Casimir inequalities for the spin-1 Heisenberg chain of corner-sharing triangular bipyramids

Each cell n ∈ ℤ has spins aₙ, bₙ, cₙ and dₙ of length 1 (ħ = 1), and

H = Σₙ [2 (aₙ·bₙ + aₙ·cₙ + aₙ·dₙ + bₙ·aₙ₊₁ + cₙ·aₙ₊₁ + dₙ·aₙ₊₁) + bₙ·cₙ + bₙ·dₙ + cₙ·dₙ].

Bound the ground-state energy per cell, e, in exact rationals by adding angular momenta.

Bounds and percentage ranges are rounded outwards (lower ends down, upper ends up). The gap and percentages come from the printed bounds.

Averaged over n, let x = ⟨aₙ·bₙ + aₙ·cₙ + aₙ·dₙ + bₙ·aₙ₊₁ + cₙ·aₙ₊₁ + dₙ·aₙ₊₁⟩/6 and y = ⟨bₙ·cₙ + bₙ·dₙ + cₙ·dₙ⟩/3, so that e = 12x + 3y. A block here is two groups of spins, with one coupling inside each and one between them. The pairs in a group of total length A add up to [A(A + 1) − Σs(s + 1)]/2, and groups of lengths A ≥ B have a scalar product in [−B(A + 1), AB]. A block's lowest level, averaged over its images under the lattice's symmetries, is a linear inequality on the means, and a linear program combines these.

Single bonds give x ≥ −2 and y ≥ −2, so e ≥ −24 − 6 = −30.

Blocks of three spins:
- With b₁ + c₁ of length 0, 1 or 2, 2 a₁·(b₁ + c₁) + b₁·c₁ is at least 0 − 2 = −2, −4 − 1 = −5 or −6 + 1 = −5, so 4x + y ≥ −5 (the last optimum had −10).
Then e = 3(4x + y) ≥ −15. An optimal point is x = −1, y = −1.

Blocks of four spins:
- a₁·(b₁ + c₁ + d₁) ≥ −1×(3 + 1), so x ≥ −4/3.
- With b₁ + c₁ + d₁ of length 0, 1, 2 or 3, 3 a₁·(b₁ + c₁ + d₁) + b₁·c₁ + b₁·d₁ + c₁·d₁ is at least 0 − 3 = −3, −6 − 2 = −8, −9 + 0 = −9 or −12 + 3 = −9, so 3x + y ≥ −3 (was −4).
Then e = 3x + 3(3x + y) ≥ −4 − 9 = −13. An optimal point is x = −4/3, y = 1.

Blocks of five spins:
- a₂·(b₁ + c₁ + d₁ + b₂) ≥ −1×(4 + 1), so x ≥ −5/4 (was −4/3).
Then e = 3x + 3(3x + y) ≥ −15/4 − 9 = −51/4 = −12.75. An optimal point is x = −5/4, y = 3/4.

Blocks of six spins:
- a₂·(b₁ + c₁ + d₁ + b₂ + c₂) ≥ −1×(5 + 1), so x ≥ −6/5 (was −5/4).
Then e = 3x + 3(3x + y) ≥ −18/5 − 9 = −63/5 = −12.6. An optimal point is x = −6/5, y = 3/5.

Bring in the uncoupled p = ⟨bₙ·cₙ₊₁ + bₙ·dₙ₊₁ + cₙ·bₙ₊₁ + cₙ·dₙ₊₁ + dₙ·bₙ₊₁ + dₙ·cₙ₊₁⟩/6 and q = ⟨bₙ·bₙ₊₁ + cₙ·cₙ₊₁ + dₙ·dₙ₊₁⟩/3, which must cancel in the end:
- With b₁ + c₁ + d₁ + b₂ + c₂ of length 0, 1, 2, 3, 4 or 5, 5 a₂·(b₁ + c₁ + d₁ + b₂ + c₂) + b₁·c₁ + b₁·d₁ + b₁·b₂ + b₁·c₂ + c₁·d₁ + c₁·b₂ + c₁·c₂ + d₁·b₂ + d₁·c₂ + b₂·c₂ is at least −5, −14, −17, −19, −20 or −20, so 25x + 4y + 4p + 2q ≥ −20.
- Of the 12 choices of length for b₁ + c₁ + d₁ and b₂ + c₂, −3 (b₂ + c₂)·(b₁ + c₁ + d₁) + 2 (b₁·c₁ + b₁·d₁ + c₁·d₁) + 2 b₂·c₂ is least at (0, 0), (2, 2) and (3, 2), the first giving 0 − 6 − 4 = −10, so 4y − 6p − 3q ≥ −5.
Then e = (3/4)x + (9/20)(25x + 4y + 4p + 2q) + (3/10)(4y − 6p − 3q) ≥ −9/10 − 9 − 3/2 = −57/5 = −11.4. An optimal point is x = −6/5, y = 1, p = 1, q = 1.

All two-group blocks of up to six among seven consecutive spins (ordered a₁, b₁, c₁, d₁, a₂, …), with 7 unknowns, stay at −57/5. The uncoupled p and q were picked with hindsight, by trying subsets of the means in this program's certificate.

From above, take products of blocks in which two groups at full length are coupled to their least total spin. The projection theorem gives the moments, and a bond between blocks has their product. Periods of 1 and 2 cells were searched.
- Single spins, repeated every cell: point a₁ up and b₁, c₁, d₁ down. Then x = −1 and y = 1, so e ≤ −9.
- Pairs: nothing lower was found.
- Up to four spins: nothing lower was found.

Numerically, locally translation-invariant density matrices on 7 spins certify e ≥ −11.00001 (0.3 s for the best cluster tried), and a matrix-product state of bond dimension 32 certifies e ≤ −10.852 (2 s). The gap between the rational bounds −57/5 and −9 is 2.40, about 22% of |e| ≈ 10.852. By the numerical bounds, the rational lower bound's own error is 16 to 23% of that gap.

The matrix-product state has x = −1.1544, y = 1.0000, p = 0.9582 and q = 0.9582 (uncertified). Its excess over −57/5, which includes its own error, is the sum of each inequality's slack times its multiplier:

inequality | slack | multiplier | product
x ≥ −6/5 | 0.0456 | 3/4 | 0.0342
25x + 4y + 4p + 2q ≥ −20 | 0.8892 | 9/20 | 0.4001
4y − 6p − 3q ≥ −5 | 0.3762 | 3/10 | 0.1129

These products, from the rounded means, add up to 0.5472.

With coupling J on the y bonds, e = 12x + 3Jy. Keep to coupled pairs. Other blocks then matter too:
- With b₁ + c₁ + d₁ of length 0, 1, 2 or 3, 2 a₁·(b₁ + c₁ + d₁) + b₁·c₁ + b₁·d₁ + c₁·d₁ is at least 0 − 3 = −3, −4 − 2 = −6, −6 + 0 = −6 or −8 + 3 = −5, so 2x + y ≥ −2.
- With b₁ + c₁ + d₁ of length 0, 1, 2 or 3, 2 (a₁ + a₂)·(b₁ + c₁ + d₁) + 3 (b₁·c₁ + b₁·d₁ + c₁·d₁) is at least 0 − 9 = −9, −6 − 6 = −12, −12 + 0 = −12 or −16 + 9 = −7, so 4x + 3y ≥ −4.
- With b₁ + c₁ + d₁ of length 0, 1, 2 or 3, (a₁ + a₂)·(b₁ + c₁ + d₁) + 3 (b₁·c₁ + b₁·d₁ + c₁·d₁) is at least 0 − 9 = −9, −3 − 6 = −9, −6 + 0 = −6 or −8 + 9 = 1, so 2x + 3y ≥ −3.
- (b₁ + c₁ + d₁)² ≥ 0 puts its three pairs' sum at or above (0 − 3×2)/2, so y ≥ −1.

J | optimal x, y | e ≥
0 to 4/3 | −6/5, 3/5 | −72/5 + (9/5)J
4/3 to 3 | −1, 0 | −12
3 to 6 | −1/2, −2/3 | −6 − 2J
6 to 8 | 0, −1 | −3J